Twelve spin-polarized electrons on Haldane's sphere at 2l = 19 with V₁ repulsion

N = 12 spin-polarized electrons share the 20 orbitals of one Landau level on a sphere, a finite shell with l = 19/2. That is one flux quantum above the value 2l = (3/2) N of the conjugate Laughlin ν = 2/3 state. With n_m the number of pairs of angular momentum 2l − m (m odd), and Haldane's pseudopotentials V_m as coefficients,
H = n₁.
Bound the ground-state energy E.

After allowing for any numerical error, bounds are rounded outwards (lower ones down, upper ones up), and the certificate's constant down. Gaps come from the printed numbers.

The 10 numbers n_m ≥ 0 sum to 66. Spread evenly over the pair states they give 12.85, the mean energy of all 125,970 states. The occupations 10001111110000111110 of the L_z orbitals give E ≤ 10.03. An unrestricted determinant (90 ms) gives E ≤ 9.52. The best vector in 3,788 occupation states (0.2 s) gives E ≤ 8.36. Gaps to the best upper bound are given as shares of the 4.49 gained below that mean.

Minimizing ⟨H⟩ over mean n_m, under conditions that every state obeys, bounds E from below. The rank-k density multipole has the square G_k = 12 + 2 Σ R_k(m) n_m ≥ 0, where the 6j symbol in R_k(m) = 20(−1)^m{19/2 19/2 19−m; 19/2 19/2 k} makes it a polynomial in x = (19 − m)(20 − m)/199.5 − 1: R₁ = x, R₂ = (399 x² + 2 x − 133)/264. The eight holes form h_m = n_m − (1/5) w_m ≥ 0 pairs in a channel of w_m states, so n₁ ≥ 37/5, n₃ ≥ 33/5, n₅ ≥ 29/5 and so on.
The G_k with k ≤ 2 leave the bound at the trivial 0.
With G₁, …, G₃ alone, the minimum 1.79 has n₁ ≈ 1.795, n₃ ≈ 33.86, n₁₁ ≈ 29.05 and n₁₃ ≈ 1.30, where R₃ ≈ −0.144, −0.439, 0.316, −0.036 and G₁ = G₂ = G₃ = 0. Dually, with rounded multipliers, every V_m ≥ 0.2380 + 0.8067 R₁ + 0.9684 R₂ + 0.5448 R₃, and Σ R_k n_m ≥ −6, so E ≥ 66·0.2380 − 6·2.3199 ≥ 1.78.
With G₁, …, G₄ alone, the minimum 4.15 has n₁ ≈ 4.155, n₃ ≈ 28.14, n₉ ≈ 21.97, n₁₁ ≈ 6.65 and n₁₉ ≈ 5.09, where R₄ ≈ −0.403, −0.084, −0.189, −0.433, 1.000 and G₁ = G₂ = G₃ = G₄ = 0. Dually, again with rounded multipliers, every V_m ≥ 0.3135 + 0.8471 R₁ + 0.9956 R₂ + 0.6880 R₃ + 0.2260 R₄, so E ≥ 66·0.3135 − 6·2.7567 ≥ 4.15.
With G₁, …, G₈ alone, the minimum 4.25 has n₁ ≈ 4.25, n₃ ≈ 27.76, n₇ ≈ 1.68, n₉ ≈ 19.86, n₁₁ ≈ 6.24, n₁₃ ≈ 1.62 and n₁₉ ≈ 4.59, where R₈ ≈ −0.160, −0.228, 0.044, −0.276, 0.264, 0.112, 1.000 and G₁ = G₂ = G₃ = G₄ = G₇ = G₈ = 0.
With G₁, …, G₁₀ alone, the minimum 4.79 has n₁ ≈ 4.79, n₃ ≈ 24.95, n₅ ≈ 4.79, n₇ ≈ 0.383, n₉ ≈ 15.63, n₁₁ ≈ 9.71, n₁₅ ≈ 2.86, n₁₇ ≈ 0.228 and n₁₉ ≈ 2.65, where R₁₀ ≈ −0.033, −0.310, 0.058, −0.048, 0.145, −0.276, −0.189, −0.203, 1.000 and G₁ = G₂ = G₃ = G₄ = G₇ = G₈ = G₉ = G₁₀ = 0.
Each row gives the bound, and the multipole that its minimum violates most, both from unrounded n_m.
conditions | E ≥ | gap | worst multipole | time
G_k, k ≤ 2 | 0.00 | 186% | G₃ = −42 | <1 ms
G_k, k ≤ 3 | 1.79 | 146% | G₁₀ = −24 | <1 ms
G_k, k ≤ 4 | 4.15 | 94% | G₁₁ = −18 | <1 ms
G_k, k ≤ 5 | 4.15 | 94% | G₁₁ = −18 | <1 ms
G_k, k ≤ 6 | 4.15 | 94% | G₁₁ = −18 | <1 ms
G_k, k ≤ 8 | 4.25 | 92% | G₁₁ = −15 | 1 ms
G_k, k ≤ 10 | 4.79 | 80% | G₁₁ = −8.9 | 2 ms
G_k, k ≤ 12 | 5.56 | 62% | all ≥ 0 | 2 ms
all G_k, holes | 7.40 | 21% | all ≥ 0 | 7 ms

A rounded certificate for the full linear program subtracts
h₁
from H, leaving the constant 7.4000 and pair energies ≥ 0.0000. So E ≥ 0 + 7.4000 ≥ 7.40. The best trial state's excess of 0.96 over that sits, by unrounded values, in h₁ (100%).

For cubic O, O†O + OO† has no three-body part, so it constrains the n_m too. Its positivity for O = a†a†a† (T1: 24 blocks up to 3×3, 20 ms) leaves the bound as it is. Adding O = a†a†a (T2: 28 blocks up to 10×10, 0.1 s) gives 7.55 (gap 18%). In all, 7.55 ≤ E ≤ 8.36, with the lower bound from the run with T2, whose own certificate isn't printed.

The mean n_m at each optimum, and the structure factor from all the unrounded n_m (uncertified):
m | x | spread evenly | linear program | + T1, T2 | best trial
1 | 0.71 | 12.85 | 7.40 | 7.56 | 8.36
3 | 0.36 | 11.46 | 15.24 | 16.90 | 15.27
5 | 0.05 | 10.07 | 13.78 | 10.21 | 10.45
7 | −0.22 | 8.68 | 7.33 | 6.57 | 8.01
9 | −0.45 | 7.29 | 4.20 | 7.04 | 7.42
11 | −0.64 | 5.91 | 4.23 | 7.51 | 6.40
13 | −0.79 | 4.52 | 10.67 | 5.49 | 4.85
15 | −0.90 | 3.13 | 1.80 | 3.20 | 3.21
17 | −0.97 | 1.74 | 1.15 | 1.30 | 1.70
19 | −1.00 | 0.35 | 0.20 | 0.21 | 0.33
G_k/12 for k = 1, …, 12, linear program: 0, 0.02, 0, 0.70, 1.75, 0.26, 0.74, 0.75, 0.03, 0.68, 0, 0.
+ T1, T2: 0.00, 0.08, 0.18, 0.40, 1.43, 1.01, 0.60, 0.41, 0.25, 0.15, 0.20, 0.29.
Best trial: 0.04, 0.07, 0.25, 0.61, 1.05, 0.91, 0.61, 0.41, 0.30, 0.25, 0.27, 0.33.

With the same H and other fluxes:
2l | E ≥ | E ≤
17 | 11.00 | 11.01
18 | 9.21 | 9.22
19 | 7.55 | 8.36
20 | 6.56 | 7.31
The cusp E(18) + E(20) − 2E(19) lies between −0.95 and 1.43, which leaves its sign open.